Testing the largest local energy for a quartic potential in five dimensions

(a) A particle in five dimensions has H = −∇² + V with V = 2r⁴ (ħ²/2m = 1). E₀ is its lowest energy. The ground state has no node, so work among radial states. Here ∇²ψ = ψ″ + 4ψ′/r, with weight r⁴. Let φ > 0 have −φ′/φ = W, where W = −3r² − r/2. Prove or refute the claim E₀ ≤ sup Hφ/φ.
(b) A particle in five dimensions has H = −∇² + V with V = 2r⁴ (ħ²/2m = 1). E₀ is its lowest energy with angular momentum ℓ = 3. Writing ψ = r³Yf(r), with Y a spherical harmonic, makes f a radial function in 11 dimensions, with ∇²f = f″ + 10f′/r and weight r¹⁰. Let φ > 0 stand for f and have −φ′/φ = W, where W = −3r² − r/2. Prove or refute the claim E₀ ≤ sup Hφ/φ.

Bounds are rounded outwards (lower ones down, upper ones up). Gaps and percentages come from the rounded numbers as printed.

(a) The local energy is U = Hφ/φ = V + div W − W², where div W = W′ + 4W/r. Here
  div W = −18r − 5/2 and W² = 9r⁴ + 3r³ + r²/4
  U = −7r⁴ − 3r³ − r²/4 − 18r − 5/2
  −5/2 − U = 7r⁴ + 3r³ + r²/4 + 18r ≥ 0
so sup U ≤ −5/2 = −2.5. That would bound E₀ if φ were a trial state, but it is not normalizable.

The other half of Barta's inequality, E₀ ≥ inf U, holds for any other W too, and needs no decay. With W = ar, U = 2r⁴ − a²r² + 5a, and inf U is largest near a = 2.15. For W = 2r,
  div W = 10 and W² = 4r²
  U = 2r⁴ − 4r² + 10
  U − 8 = 2r⁴ − 4r² + 2 = 2(r² − 1)² ≥ 0
so E₀ ≥ 8. That exceeds −5/2, so the claim is false.

Upper bound. The state ψ = e^(−ar²/2) has ⟨rⁿ⁺²⟩/⟨rⁿ⟩ = (n + 5)/(2a), and kinetic energy 5a/2. So ⟨H⟩ = 5a/2 + 35/(2a²), which has a minimum near a = 2.41, and a = 5/2 gives E₀ ≤ 25/4 + 14/5 = 181/20 = 9.05.

So 8.00 ≤ E₀ ≤ 9.05, a gap of 12% of the zero-point energy. Numerically (uncertified) E₀ ≈ 8.956. On the same scale the lower bound misses it by 11%, and the upper by 1.0%.

(b) The local energy is U = Hφ/φ = V + div W − W², where div W = W′ + 10W/r. Here
  div W = −36r − 11/2 and W² = 9r⁴ + 3r³ + r²/4
  U = −7r⁴ − 3r³ − r²/4 − 36r − 11/2
  −11/2 − U = 7r⁴ + 3r³ + r²/4 + 36r ≥ 0
so sup U ≤ −11/2 = −5.5. That would bound E₀ if φ were a trial state, but it is not normalizable.

With W = ar, U = 2r⁴ − a²r² + 11a, and inf U is largest near a = 2.80. For W = 3r,
  div W = 33 and W² = 9r²
  U = 2r⁴ − 9r² + 33
  U − 183/8 = 2r⁴ − 9r² + 81/8 = 2(r² − 9/4)² ≥ 0
so E₀ ≥ 183/8 > 22.87. That exceeds −11/2, so the claim is false.

Upper bound. Take f = χ = r² e^(−2r²), so that f′/χ = 2/r − 4r. Averaging over the normalized χ², ⟨rⁿ⁺²⟩/⟨rⁿ⟩ = (n + 15)/8, so ⟨1/r²⟩ = 8/13, ⟨r²⟩ = 15/8 and ⟨r⁴⟩ = 255/64. Then
  kinetic = ⟨16r² − 16 + 4/r²⟩ = 30 − 16 + 32/13 = 214/13
  potential = ⟨2r⁴⟩ = 255/32
and E₀ ≤ 214/13 + 255/32 = 10163/416 < 24.44.

So 22.87 ≤ E₀ ≤ 24.44, a gap of 6.5% of the height above the bottom of the well. Numerically (uncertified) E₀ ≈ 24.318. On the same scale the lower bound misses it by 6.0%, and the upper by 0.50%.